Laser alignment of 3,3-dichlorooxetane at 50 GW/cm²

Treat 3,3-dichlorooxetane (SMILES ClC1(Cl)COC1) as a rigid rotor with polarizabilities 10.09, 10.67 and 9.1 Å³ along its principal axes of inertia a, b and c (B3LYP/def2-SVPD), in a linearly polarized, nonresonant laser. With no angular momentum about the polarization, a state is a function of the polarization's direction n = (x, y, z) in that frame. In GHz, with L = −i n×∇ on the unit sphere, rounded rotational constants, a coupling of 0.3163 per Å³·GW/cm² and an isotropic shift dropped,

H = 2.64 L_x² + 2.3 L_y² + 1.5 L_z² − 15.7x² − 24.8y².

Ignoring nuclear spin, bound the ground level E, the distance δ to the lowest level that is odd under n → −n, and the alignment ⟨y²⟩. All claims are about this model, not about experiment.

Bounds, including derived ones, are rounded outwards (lower ones down, upper ones up). Percentages come from the printed numbers.

Write X = x², Y = y² and Z = z², so that X + Y + Z = 1. Since ‖(iL_x − w·yz)ψ‖² ≥ 0, L_x² ≥ w(Z − Y) − w²YZ for any real w, and cyclically for the other axes. The choices w = (−2.383, 1.14, 1.76) give

2.64 L_x² ≥ −6.29112(Z − Y) − 14.99173896YZ,
2.3 L_y² ≥ 2.622(X − Z) − 2.98908ZX,
1.5 L_z² ≥ 2.64(Y − X) − 4.6464XY,

so H ≥ U ≈ −15.718X − 15.8689Y − 8.9131Z − 14.9917YZ − 2.9891ZX − 4.6464XY. A quadratic on a triangle is lowest at a corner, or at a stationary point of an edge or of the inside. The corners give −15.7180, −15.8689 and −8.9131, and the stationary points −16.9458 at (0, 0.732, 0.268) and −16.9563 at (0.484, 0.516, 0). Hence E ≥ −16.957, where the potential alone gives −24.8.

The table shows what each square is worth, with the other w's optimized again. If the w's add to zero, U is the local energy of the exponential of a quadratic form, as in Barta's method. Slack is the distance to the best upper bound below, −16.02473606, relative to the zero-point energy 8.78.

choice | bound | slack
all three free | −16.957 | 11%
sum zero: (−2.4, 0.844, 1.556) | −17.020 | 11%
without 2.64 L_x² | −20.56 | 52%
without 2.3 L_y² | −17.35 | 15%
without 1.5 L_z² | −18.18 | 25%

From above, |y|² has ⟨y²⟩ = 5/7 and energy 4.14·4/3 − 24.8·5/7 − 15.7/7, so E ≤ −14.437, too high by 18% of the zero-point energy. To converge, keep the spherical harmonics of one parity up to degree J (Ritz's upper bound), and among the rest replace the potential by −24.8. That lowers H and leaves only degree J + 2 coupled, while higher degrees lie above 1.5(J + 4)(J + 5) − 24.8.

J (even, odd) | E | odd level | δ | time
0, 1 | [−18.6, −13.5] | [−15.3, −13.8] | [−1.8, 4.8] | 10 ms
2, 3 | [−16.05, −15.94] | [−14.814, −14.798] | [1.12, 1.26] | 10 ms
4, 5 | [−16.02480, −16.02426] | [−14.810991, −14.810949] | [1.21326, 1.21386] | 10 ms
6, 7 | [−16.02473689, −16.02473606] | [−14.810987083, −14.810987041] | [1.21374, 1.21375] | 20 ms

This passes the three squares at J = 2. Without the laser δ would be 3.8, so it is now 0.32 of that. E is concave in the coefficient 24.8 of −y², with slope −⟨y²⟩. It is at least −15.91137 at 24.6 and −16.13879 at 25, and at most −16.02473 midway. So (−15.91137 + 16.02473)/0.2 ≤ ⟨y²⟩ ≤ (−16.02473 + 16.13879)/0.2, and the b axis of 3,3-dichlorooxetane has 0.5668 ≤ ⟨y²⟩ ≤ 0.5703. The last Ritz state has means (0.257, 0.569, 0.174) for (X, Y, Z), uncertified.

Gaps and ratios use the printed bounds unless stated. Intermediate decimals and uncertified values are each rounded from full precision.